Two-dimensional LiB⁷⁺ at a bond length of 0.15: finding a lower bound with a short, complete proof

An electron moves in the xz plane around two fixed nuclei on the z axis: A, of charge 5, at z = −0.075, and B, of charge 3, at z = 0.075. The boron nucleus is A, not B. The electron's distances are a from A and b from B. E is the ground-state energy. In atomic units, without the constant Coulomb energy between A and B,
  H = −∇²/2 + V, with V = −5/a − 3/b.
A large variational calculation gives E ≈ −75.8430 (computed), and the continuum starts at 0. The task is to prove a lower bound without a basis set.

Use the elliptic coordinates λ = 20(a + b)/3 and μ = 20(a − b)/3, and let p = λ² − μ², so that λ ≥ 1, −1 ≤ μ ≤ 1 and V = 80μ/(3p) − 320λ/(3p). The lowest state is unique and has no nodes, so it is a function of λ and μ. With Δ = ∇²,
  |∇λ|² = 1600(λ² − 1)/(9p), |∇μ|² = 1600(1 − μ²)/(9p), ∇λ·∇μ = 0, Δλ = 1600λ/(9p), Δμ = −1600μ/(9p).

The local energy of φ = exp(−S) is
  W = Hφ/φ = V + ΔS/2 − |∇S|²/2.
For any state ψ of this form, integration by parts gives ⟨ψ|H − W|ψ⟩ = ∫|∇ψ − ψ∇φ/φ|²/2 ≥ 0, so E ≥ inf W (Barta's inequality). Here S must be finite inside the region. It may have cusps, but no kink across a line, which would add a delta function to W. To be checked by hand, the proof must be short, so allow at most 15 terms in the numerator of W minus a constant, as one fraction in λ and μ. Limits are for ε → 0⁺. Proved bounds are rounded outwards.

A beam search adds simple terms to S one at a time, within that limit, with constants sized from the variational calculation. At each step it keeps up to three forms of S, judged by their gap to the computed E and the length of the numerator, and in all it tries about 80. The steps below retrace the winning form, and show in hindsight that all but the last fall short of the final bound. Each new term is compared with others that are picked afterwards, from those that do clearly worse, or from the best few of those that are too long for the search.

Start with S = αλ + βμ, for which
  W = −800α²(λ² − 1)/(9p) − 800β²(1 − μ²)/(9p) + 160(5α − 6)λ/(9p) + 80(3 − 10β)μ/(9p).
A search over simple configurations finds a few that bound inf W from above.
  At λ = 1 + ε, μ = 1 (at B), εW tends to C₁ = 400α/9 − 400β/9 − 40, which must not be negative.
  At λ = 1.5, μ = −1 (on the axis, 0.038 from A), W is W₁ = −800α²/9 + 320α/3 + 640β/9 − 448/3.
So inf W ≤ W₁ + 8C₁/5 = −800α²/9 + 1600α/9 − 640/3 = −1120/9 − 800(α − 1)²/9. Whatever the coefficients, that is at most −124.

Some candidates for a term γf, with all the coefficients optimized (computed):
  f | terms in the numerator | best γ | inf W
  ln(λ² + μ²) | 19 | no gain (meaning under about 1% of what is left to gain)
  μ² | 7 | −0.17 | −82
  μ²/λ | 13 | −0.24 | −95
  λ/(1 + λ) | 14 | no gain
Another candidate within the limit, ln(4 − μ), does better at this step. But the winning form has f = μ², for which Δf = 3200(1 − 2μ²)/(9p), so that S = αλ + βμ + γμ² and
  W = 1600γ(1 − μ²)/(9p) − 800α²(λ² − 1)/(9p) + 160(5α − 6)λ/(9p) + 80(3 − 10β)μ/(9p) − 1600γμ²/(9p) − 800(1 − μ²)(β + 2γμ)²/(9p).
A search over simple configurations finds a few that bound inf W from above.
  At λ = 1, μ = −0.75 (between A and B, 0.019 from A), W is W₁ = −800β²/9 + 800βγ/3 − 200γ² + 12800α/63 + 3200β/21 − 3200γ/63 − 6080/21.
  At λ = 2, μ = −0.75 (0.094 from A), W is W₂ = −2560α²/33 − 1120β²/99 + 1120βγ/33 − 280γ²/11 + 5120α/99 + 640β/33 − 640γ/99 − 2240/33.
  At λ = 1.5, μ = 1 (on the axis, 0.038 from B), W is W₃ = −800α²/9 + 320α/3 − 640β/9 − 1280γ/9 − 320/3.
So inf W ≤ 7W₁/24 + 11W₂/24 + W₃/4 = −520α²/9 − 280β²/9 + 280βγ/3 − 70γ² + 2960α/27 + 320β/9 − 160γ/3 − 1280/9, which is concave. Whatever the coefficients, that is at most −80.

Some candidates for a term δf, with all the coefficients optimized (computed):
  f | terms in the numerator | best δ | inf W
  μ²/(1 + μ²) | 23 | −0.072 | −79.7
  μ³ | 9 | −0.031 | −77.6
  λ² | 9 | no gain
  μ⁵ | 12 | −0.011 | −79.0
The winning form has f = μ³, for which Δf = 1600(2μ − 3μ³)/(3p), so that S = αλ + βμ + γμ² + δμ³ and
  W = 1600γ(1 − μ²)/(9p) − 800α²(λ² − 1)/(9p) + 160(5α − 6)λ/(9p) + 80(3 − 10β)μ/(9p) + 1600δμ(1 − μ²)/(3p) − 1600γμ²/(9p) − 800δμ³/(3p) − 800(1 − μ²)(β + 2γμ + 3δμ²)²/(9p).
A search over simple configurations finds a few that bound inf W from above.
  At λ = 1.1, μ = −2/3 (0.033 from A), W is W₁ = −16800α²/689 − 400000β²/6201 + 3200000βγ/18603 − 3200000βδ/18603 − 6400000γ²/55809 + 12800000γδ/55809 − 6400000δ²/55809 + 88000α/689 + 160000β/2067 + 160000γ/6201 − 320000δ/2067 − 121600/689.
  At λ = 1.5, μ = 0.75 (0.056 from B), W is W₂ = −16000α²/243 − 5600β²/243 − 5600βγ/81 − 700βδ/9 − 1400γ²/27 − 350γδ/3 − 525δ²/8 + 6400α/81 − 3200β/81 − 3200γ/243 + 1000δ/27 − 2240/27.
  At λ = 1.5, μ = −1 (on the axis, 0.038 from A), W is W₃ = −800α²/9 + 320α/3 + 640β/9 − 1280γ/9 + 640δ/3 − 448/3.
  At λ = 1, μ = 0 (between A and B, in the midplane), W is W₄ = −800β²/9 + 800α/9 + 1600γ/9 − 320/3.
So inf W ≤ 7W₁/25 + 21W₂/50 + 13W₃/50 + W₄/25 = −3214192α²/55809 − 1746608β²/55809 + 39536βγ/2067 − 1503698βδ/18603 − 3007396γ²/55809 + 849359γδ/55809 − 53283769δ²/892944 + 9323456α/93015 + 2192384β/93015 − 7861504γ/279045 + 858044δ/31005 − 19743104/155025, which is concave. Whatever the coefficients, that is at most −77.1.

Some candidates for a term ηf, with all the coefficients optimized (computed):
  f | terms in the numerator | best η | inf W
  ln(1.5 + μ) | 15 | no gain
  ln(5 + λ²) | 25 | 0.14 | −76.58
  ln(λ) | 11 | −0.041 | −76.47
  ln(5 + λ − μ) | 27 | −0.37 | −77.36
The winning form has f = ln(λ), for which Δf = 1600/(9λ²p), so that S = αλ + βμ + γμ² + δμ³ + η ln(λ).
The optimum has α ≈ 0.897, β ≈ 0.373, γ ≈ −0.182, δ ≈ −0.0306 and η ≈ −0.0413. To leave room to round the coefficients, aim for E ≥ −76.5. No short proof of that is found, nor of E ≥ −76.7, so settle for E ≥ −77. The best bound proved along the way is E ≥ −76.7, with S = 359λ/400 + 3μ/8 − 9μ²/50 − 3μ³/100 − ln(λ)/25, but its proof is not short enough to check by hand.

Round the coefficients to fractions one at a time, optimizing the rest again. Repeat with larger denominators, and keep the shortest proof found. With S = 0.9λ + 0.375μ − 0.18μ² − 0.03μ³ − 0.04 ln(λ),
  p(V + 77) = 77λ² − 320λ/3 + 80μ/3 − 77μ²
  pΔS/2 = 80λ − 32/(9λ²) − 32 − 148μ/3 + 64μ² + 24μ³
  p|∇S|²/2 = 800(0.9 − 0.04/λ)²(λ² − 1)/9 + 800(1 − μ²)(3/8 − 9μ/25 − 9μ²/100)²/9
The variables separate, as p(W + 77) = F + G with
  F = −256/(75λ²) − 32/(5λ) + 16168/225 − 304λ/15 + 5λ²
  G = −89/2 + 4μ/3 − 301μ²/50 − 144μ³/25 + 24μ⁴/5 + 144μ⁵/25 + 18μ⁶/25
Numerically, F is lowest near λ = 1.00, at 46.78, and G near μ = −1.00, at −46.33. As p > 0, it is enough to prove F ≥ 46.6 and G ≥ −46.6.
Clearing the denominators of F,
  N = 225λ²(F − 46.6) = −768 − 1440λ + 5683λ² − 4560λ³ + 1125λ⁴
Put λ = 1 + w, with w ≥ 0. Then
  N = 40 + 746w − 1247w² − 60w³ + 1125w⁴
Rounding each coefficient down gives N ≥ 20Q, where
  Q = 2 + 37w − 65w² − 3w³ + 55w⁴
    Its terms come closest to cancelling near w = 0.74, so try simple squares, including some that are small there, and choose among them by linear programming:
    = 4w(3 − 4w)² + 6w²(2 − 3w)² + 2 + w + 7w² + 5w³ + w⁴
Clearing the denominators of G,
  M = 150(46.6 + G) = 315 + 200μ − 903μ² − 864μ³ + 720μ⁴ + 864μ⁵ + 108μ⁶
Put μ = 1 − 2v, with 0 ≤ v ≤ 1. Then
  M = 440 − 7300v + 44340v² − 102528v³ + 106560v⁴ − 48384v⁵ + 6912v⁶ = 200(1 − 8v + 7v²)²(1 − v) + 5(1 − v)(5 − 41v + 42v²)² + 110(1 − 7v + 6v²)²(1 − v)² + 3v⁴(1 − v²)(53 + 10v) + v(1 − v)⁴(30 + 3203v + 23v²) + 5 + 5v + 2v² + 6v³ + 5v⁴ + 10v⁵ + 7v⁷
In the final forms, every term is a product of squares and of factors that are nonnegative in the allowed ranges, so W ≥ −77 everywhere, and E ≥ −77.